Density-matrix bounds for fluoroketene (FCHCO) as the C1–O bond stretches, (8e, 7o)

The model geometry is planar Cs, with these bond lengths in Å: C1–O 1.16; C1–C2 1.30; C2–F 1.34; C2–H 1.09. Angles: O–C1–C2 180°, F–C2–C1 126°, H–C2–C1 120°. From there C1–O is set to r = 1, 1.16, 1.4, 1.7, 2 and 2.3 Å, the pieces moving rigidly. At each point H is the Coulomb Hamiltonian of 8 electrons in the 7 natural orbitals of a ¹A′ CASSCF/cc-pVDZ solution, with 11 inner orbitals (10 a′, 1 a″) kept full. This finite model is defined by its integrals in double precision, and its lower bounds say nothing about the continuum.

Orbitals at 1.16 Å (Cs labels; main atomic weights):
1 (a″): π(C1–C2); C1 2p 48%, C2 2p 44%
2 (a′): σ(C1–O); O 2p 64%, C1 2p 22%
3 (a″): π on O; O 2p 80%, C2 2p 17%
4 (a′): in-plane π(C1–O); O 2p 67%, C1 2p 31%
5 (a′): in-plane π*(C1–O); C1 2p 61%, O 2p 30%
6 (a″): π*(C1–O, C1–C2); C1 2p 46%, C2 2p 29%, non-valence 11%
7 (a′): σ*(C1–O); C1 2s 32%, O 2p 21%, C1 2p 20%, non-valence 12%

E(r) is H's lowest singlet eigenvalue, in millihartree (mEh) from −250.557 hartree. The correlation energy will mean its depth below the restricted Hartree–Fock solution of H that is reached from Φ, the closed-shell determinant of these orbitals with most weight in that state. How do the lower bounds hold up along this path, and do MP2 or coupled cluster fall below them?

Energy bounds are rounded outwards (lower ones down, upper ones up), and MP2, CCSD and CCSD(T) energies towards E. The bounds' gaps, and the percentages that follow, come from the printed numbers.

⟨H⟩ is linear in the one- and two-electron density matrices (the moments), so its minimum under conditions that every state obeys is a lower bound, here certified in interval arithmetic. The minimizing moments are called the optimum. With annihilators a, occupations n = a†a and their total N, ⟨B†B⟩ ≥ 0 for any linear combination B of monomials aa (D), a†a† (Q) or a†a (G). For aaa (T1) or a†aa (T2), the three-electron terms cancel in ⟨B†B + BB†⟩ ≥ 0. The moments are spin-invariant, and obey the sum rules ⟨X(N − 8)⟩ = ⟨XS_z⟩ = 0 for X = 1 or a†a.

Full CI gives the trial state Ψ (¹A′), which is numerically exact, so the gaps below are the lower bounds' own slack.
r | natural occupations | weight of Φ | correlation energy | E ≤
1 Å | 2.00 1.99 1.97 1.97 0.03 0.03 0.01 | 0.96 | 102 | −40.454
1.16 Å | 1.99 1.98 1.97 1.95 0.05 0.04 0.02 | 0.94 | 122 | −122.879
1.4 Å | 1.97 1.95 1.95 1.90 0.10 0.07 0.05 | 0.90 | 150 | −67.175
1.7 Å | 1.98 1.92 1.88 1.78 0.22 0.12 0.09 | 0.80 | 173 | 43.40
2 Å | 1.99 1.90 1.72 1.53 0.47 0.29 0.10 | 0.63 | 156 | 116.05
2.3 Å | 2.00 1.89 1.47 1.24 0.75 0.53 0.11 | 0.42 | 142 | 147.156

Lower bounds, with each gap as a share of the correlation energy:
r | DQ | DQG | DQG+T1 | DQG+T1+T2
1 Å | −490 (441%) | −44.46 (3.9%) | −42.73 (2.2%) | −40.734 (0.27%)
1.16 Å | −696 (470%) | −130.10 (5.9%) | −126.51 (3.0%) | −123.371 (0.40%)
1.4 Å | −827 (507%) | −81.12 (9.3%) | −73.64 (4.3%) | −68.309 (0.76%)
1.7 Å | −1033 (622%) | 21.4 (13%) | 32.86 (6.1%) | 40.89 (1.5%)
2 Å | −1235 (866%) | 93.3 (15%) | 105.78 (6.6%) | 113.21 (1.8%)
2.3 Å | −1365 (1065%) | 128.88 (13%) | 139.82 (5.2%) | 145.408 (1.2%)
mean seconds | 0.2 | 0.3 | 0.6 | 3.3

Next is the DQG optimum, uncertified. An eigenvalue is the least value of a condition's mean square over B with coefficients of norm 1 (– if above −10⁻⁵). At 2 Å and 2.3 Å another singlet is so close that the optimum may resemble a mixture of states.
r | DQG gap | largest difference from Ψ's occupations | T1 eigenvalue | T2 eigenvalue | gap closed by T1
1 Å | 4.006 | 0.0064 | −0.0028 | −0.0056 | 43%
1.16 Å | 7.221 | 0.014 | −0.0052 | −0.012 | 50%
1.4 Å | 13.945 | 0.034 | −0.014 | −0.029 | 54%
1.7 Å | 22.0 | 0.035 | −0.020 | −0.033 | 52%
2 Å | 22.75 | 0.071 | −0.034 | −0.058 | 55%
2.3 Å | 18.276 | 0.099 | −0.047 | −0.073 | 60%

At 1.16 Å, Ψ has the leading weights |2222000⟩ 0.943, |2220200⟩ 0.015, |2211110⟩ 0.011 (digits are occupations of that point's natural orbitals, in order). The DQG optimum violates T1, for example on orbitals 1 [π(C1–C2)], 3 [π on O] and 6 [π*(C1–O, C1–C2)]. For B = a₆↑a₃↑a₁↑ (braces are anticommutators), {B†, B} = n₁↑n₃↑n₆↑ + (1−n₁↑)(1−n₃↑)(1−n₆↑) = 1 − n₁↑ − n₃↑ − n₆↑ + n₁↑n₃↑ + n₁↑n₆↑ + n₃↑n₆↑ has the mean 0.0006 in Ψ, but −0.0015 in that optimum. Alone, this inequality gives E ≥ −129.69, closing 5.7% of the gap.

That optimum also violates T2, for example on orbitals 1 [π(C1–C2)], 3 [π on O] and 6 [π*(C1–O, C1–C2)]. Take B₁ = a†₆↓a₃↑a₁↑ and B₂ = a†₁↓a₆↑a₃↑.
rounded mean of | Ψ | DQG
{B₁†, B₁} = n₁↑n₃↑(1−n₆↓) + (1−n₁↑)(1−n₃↑)n₆↓ = n₆↓ + n₁↑n₃↑ − n₁↑n₆↓ − n₃↑n₆↓ | 0.9696 | 0.9738
{B₂†, B₂} = (1−n₁↓)n₃↑n₆↑ + n₁↓(1−n₃↑)(1−n₆↑) | 0.0049 | 0.0048
{B₁†, B₂} = [n₃↑ + (1−n₃↑)]a†₁↑a†₁↓a₆↓a₆↑ = a†₁↑a†₁↓a₆↓a₆↑ | −0.0627 | −0.0782
In the last column the cross term's size exceeds the Cauchy–Schwarz limit √(0.9738×0.0048) = 0.0684. For B = B₁ + 10B₂, ⟨B†B + BB†⟩ = 0.9738 + 100×0.0048 − 20×0.0782 = −0.1102, against 0.2056 in Ψ. Alone, this 2×2 block gives E ≥ −130.02, closing 1.1% of the gap.

At 2 Å, where the DQG gap is largest in mEh, Ψ has the leading weights |2222000⟩ 0.630, |2220200⟩ 0.134, |2211110⟩ 0.081. The DQG optimum violates T2, for example on orbitals 3 [σ(C1–O)], 4 [in-plane π(C1–O)], 5 [in-plane π*(C1–O)] and 6 [σ*(C1–O)]. Take B₁ = a†₃↓a₄↑a₃↑ and B₂ = a†₅↓a₆↑a₃↑.
rounded mean of | Ψ | DQG
{B₁†, B₁} = n₃↑(1−n₃↓)n₄↑ + (1−n₃↑)n₃↓(1−n₄↑) = n₃↓ − n₃↑n₃↓ + n₃↑n₄↑ − n₃↓n₄↑ | 0.009 | −0.002
{B₂†, B₂} = n₃↑(1−n₅↓)n₆↑ + (1−n₃↑)n₅↓(1−n₆↑) | 0.009 | −0.003
{B₁†, B₂} = [n₃↑ + (1−n₃↑)]a†₄↑a†₅↓a₆↑a₃↓ = a†₄↑a†₅↓a₆↑a₃↓ | 0.000 | 0.016
The last column's −0.003 for B₂ is already impossible, and the cross term makes it worse. For B = B₁ − B₂, ⟨B†B + BB†⟩ = −0.002 − 0.003 − 2×0.016 = −0.037, against 0.018 in Ψ. Alone, this 2×2 block gives E ≥ 94.1, closing 3.5% of the gap.

That optimum also violates T1, for example on orbitals 2 [π(C1–C2)], 5 [in-plane π*(C1–O)] and 7 [π*(C1–C2)]. For B = a₇↓a₅↑a₂↑, {B†, B} = n₂↑n₅↑n₇↓ + (1−n₂↑)(1−n₅↑)(1−n₇↓) = 1 − n₂↑ − n₅↑ − n₇↓ + n₂↑n₅↑ + n₂↑n₇↓ + n₅↑n₇↓ has the mean 0.005 in Ψ, but −0.012 in that optimum. Alone, this inequality gives E ≥ 93.6, closing 1.3% of the gap.

At 2.3 Å, Ψ has the leading weights |2222000⟩ 0.416, |2220200⟩ 0.194, |2211110⟩ 0.147. The DQG optimum violates T2, for example on orbitals 2 [π(C1–C2)], 4 [in-plane π(C1–O)] and 7 [π*(C1–C2)]. For B = a†₄↓a₇↑a₂↑, {B†, B} = n₂↑(1−n₄↓)n₇↑ + (1−n₂↑)n₄↓(1−n₇↑) = n₄↓ − n₂↑n₄↓ + n₂↑n₇↑ − n₄↓n₇↑ has the mean 0.006 in Ψ, but −0.017 in that optimum. Alone, this inequality, the better of two tried, gives E ≥ 129.09, closing 1.1% of the gap.

MP2, CCSD (iterated from the CISD amplitudes) and CCSD(T) are floating-point values for the same H, on the restricted Hartree–Fock solution that Φ relaxes to. A ? means that the printed bounds do not decide. Unmarked values lie above E.
r | HOMO–LUMO gap (hartree) | MP2 | CCSD | CCSD(T)
1 Å | 0.81 | −35.8 | −39.41 | −40.01
1.16 Å | 0.70 | −117.5 | −120.6 | −122.18
1.4 Å | 0.58 | −51.3 | −61.8 | −65.85
1.7 Å | 0.49 | 116.4 | 55.5 | 42.46 ?
2 Å | 0.49 | 235.2 | 133.2 | 116.82
2.3 Å | 0.50 | 263.7 | 161.4 | 152.3
None of the values shown falls below a lower bound.

One point's lower bound and another's upper bound enclose E(2.3 Å) − E(1.16 Å), which the trial energies put at 270.035.
conditions | at least | at most | width over that
DQG | 128.88 − (−122.879) = 251.759 | 147.156 − (−130.10) = 277.256 | 9.4%
DQG+T1 | 139.82 − (−122.879) = 262.699 | 147.156 − (−126.51) = 273.666 | 4.1%
DQG+T1+T2 | 145.408 − (−122.879) = 268.287 | 147.156 − (−123.371) = 270.527 | 0.83%
DQG proves that 1.16 Å is the lowest of these points in this orbital space, whereas DQ cannot rule out 1 Å, 1.4 Å, 1.7 Å, 2 Å or 2.3 Å.